A waveguide of width 5 with three bulges

x | 0 | 3 | 5 | 7 | 10 | 16 | 19 | 23 | 25 | 27 | 30
ceiling | 5 | 6 | 7 | 7 | 6 | 6 | 7 | 6 | 6 | 7 | 5
floor | 0 | −1 | −2 | −2 | −1 | −1 | −2 | −1 | −1 | −2 | 0

Two hard walls run straight between these heights, and level beyond them. Bound the eigenvalues λₙ of −∇² below the continuum.

Bounds are rounded outwards (lower ones down, upper ones up), and all levels with the potential V are rounded down. Gaps and percentages come from the printed numbers, and those over 300% keep two significant digits.

The continuum's edge is π²/25 = 0.3947842. A cross-section of width w costs at least V = π²/w², so the lowest level of −f″ + Vf is a lower bound. Trial states f(x) times the local transverse ground state instead see W = V + (π²(a² + ab + b²)/3 + (a − b)²/4)/w², where a and b are the floor's and ceiling's slopes. So every level of −f″ + Wf is an upper bound (Born–Huang).

x | w | a, b | Ww²
0 to 3 | 5 to 7 | −1/3, 1/3 | 28π²/27 + 1/9 = 10.35
3 to 5 | 7 to 9 | −1/2, 1/2 | 13π²/12 + 1/4 = 10.94
5 to 7 | 9 | 0, 0 | π² = 9.870
7 to 10 | 9 to 7 | 1/3, −1/3 | 28π²/27 + 1/9 = 10.35
10 to 16 | 7 | 0, 0 | π² = 9.870
16 to 19 | 7 to 9 | −1/3, 1/3 | 28π²/27 + 1/9 = 10.35
19 to 23 | 9 to 7 | 1/4, −1/4 | 49π²/48 + 1/16 = 10.14
23 to 25 | 7 | 0, 0 | π² = 9.870
25 to 27 | 7 to 9 | −1/2, 1/2 | 13π²/12 + 1/4 = 10.94
27 to 30 | 9 to 5 | 2/3, −2/3 | 31π²/27 + 4/9 = 11.78

At the energy edge − κ², the solution that decays on the left starts with f′/f = κ. By Sturm, a level lies lower exactly if f has a node or ends with f′/f < −κ. In unit steps, integrate with each step's least V at κ = 0.48, and with its largest W at κ = 0.44. The integration carries unrounded values.

to x | w there | least V | f′/f | largest W | f′/f
1 | 17/3 | 0.307 | 0.423 | 0.414 | 0.453
2 | 19/3 | 0.246 | 0.356 | 0.322 | 0.396
3 | 7 | 0.201 | 0.290 | 0.258 | 0.325
4 | 8 | 0.154 | 0.217 | 0.223 | 0.263
5 | 9 | 0.122 | 0.142 | 0.171 | 0.183
6 | 9 | 0.122 | 0.087 | 0.122 | 0.086
7 | 9 | 0.122 | 0.040 | 0.122 | 0.004
8 | 25/3 | 0.122 | −0.003 | 0.149 | −0.049
9 | 23/3 | 0.142 | −0.025 | 0.176 | −0.078
10 | 7 | 0.168 | −0.023 | 0.211 | −0.074
11 | 7 | 0.201 | 0.014 | 0.201 | −0.080
12 | 7 | 0.201 | 0.050 | 0.201 | −0.086
13 | 7 | 0.201 | 0.083 | 0.201 | −0.094
14 | 7 | 0.201 | 0.110 | 0.201 | −0.104
15 | 7 | 0.201 | 0.132 | 0.201 | −0.116
16 | 7 | 0.201 | 0.149 | 0.201 | −0.131
17 | 23/3 | 0.168 | 0.133 | 0.211 | −0.139
18 | 25/3 | 0.142 | 0.098 | 0.176 | −0.191
19 | 9 | 0.122 | 0.050 | 0.149 | −0.303
20 | 17/2 | 0.122 | 0.006 | 0.140 | −0.528
21 | 8 | 0.137 | −0.022 | 0.158 | −1.231
22 | 15/2 | 0.154 | −0.033 | 0.180 | node
23 | 7 | 0.175 | −0.022 | 0.207 | –
24 | 7 | 0.201 | 0.014 | 0.201 | –
25 | 7 | 0.201 | 0.050 | 0.201 | –
26 | 8 | 0.154 | 0.038 | 0.223 | –
27 | 9 | 0.122 | −0.005 | 0.171 | –
28 | 23/3 | 0.122 | −0.048 | 0.200 | –
29 | 19/3 | 0.168 | −0.047 | 0.294 | –
30 | 5 | 0.246 | 0.034 | 0.471 | –

The first ends above −0.48 with no node, so no level is below 0.1643. The second has a node, so λ₁ ≤ 0.2012. These and finer steps give these levels, where with V only the first is a bound:

step | levels with V | with W
1 | 0.1708, 0.1882, 0.2434, 0.3052, 0.3776 | 0.1933, 0.2173, 0.2829, 0.3456
1/4 | 0.1768, 0.1955, 0.2532, 0.3142, 0.38636 | 0.1864, 0.2080, 0.2718, 0.3319
1/32 | 0.1787, 0.1978, 0.2563, 0.3170, 0.38877 | 0.1844, 0.2055, 0.2686, 0.3283, 0.394488

Cutting off a lead 1.5 widths down with a Robin wall of coefficient κ leaves a tail that costs at least its threshold minus κ². So λₙ is at least the smaller of that and the cut region's n-th level, which finite elements bound by Lehmann–Goerisch. The same functions, with tails that decay at the rate κ, give upper bounds. Binding is the edge minus the upper bound.

n | κ | lower | upper | binding/edge | gap/binding
1 | 0.4605 | 0.182662 | 0.182663 | 53.7% | 0.00047%
2 | 0.4376 | 0.203201 | 0.203202 | 48.5% | 0.00052%
3 | 0.3614 | 0.264144 | 0.264146 | 33.1% | 0.0015%
4 | 0.2653 | 0.324364 | 0.324365 | 17.8% | 0.0014%
5 | 0.04122 | 0.3930828 | 0.3930843 | 0.43% | 0.088%

Neumann cuts at x = 0 and 30 leave level 6 at or above 0.4790, so exactly five levels lie below the edge. Of the binding energies of the first five, in steps of 1/32, V gives 102%, 103%, 106%, 110% and 350%, and W gives 99%, 99%, 97%, 94% and 17%.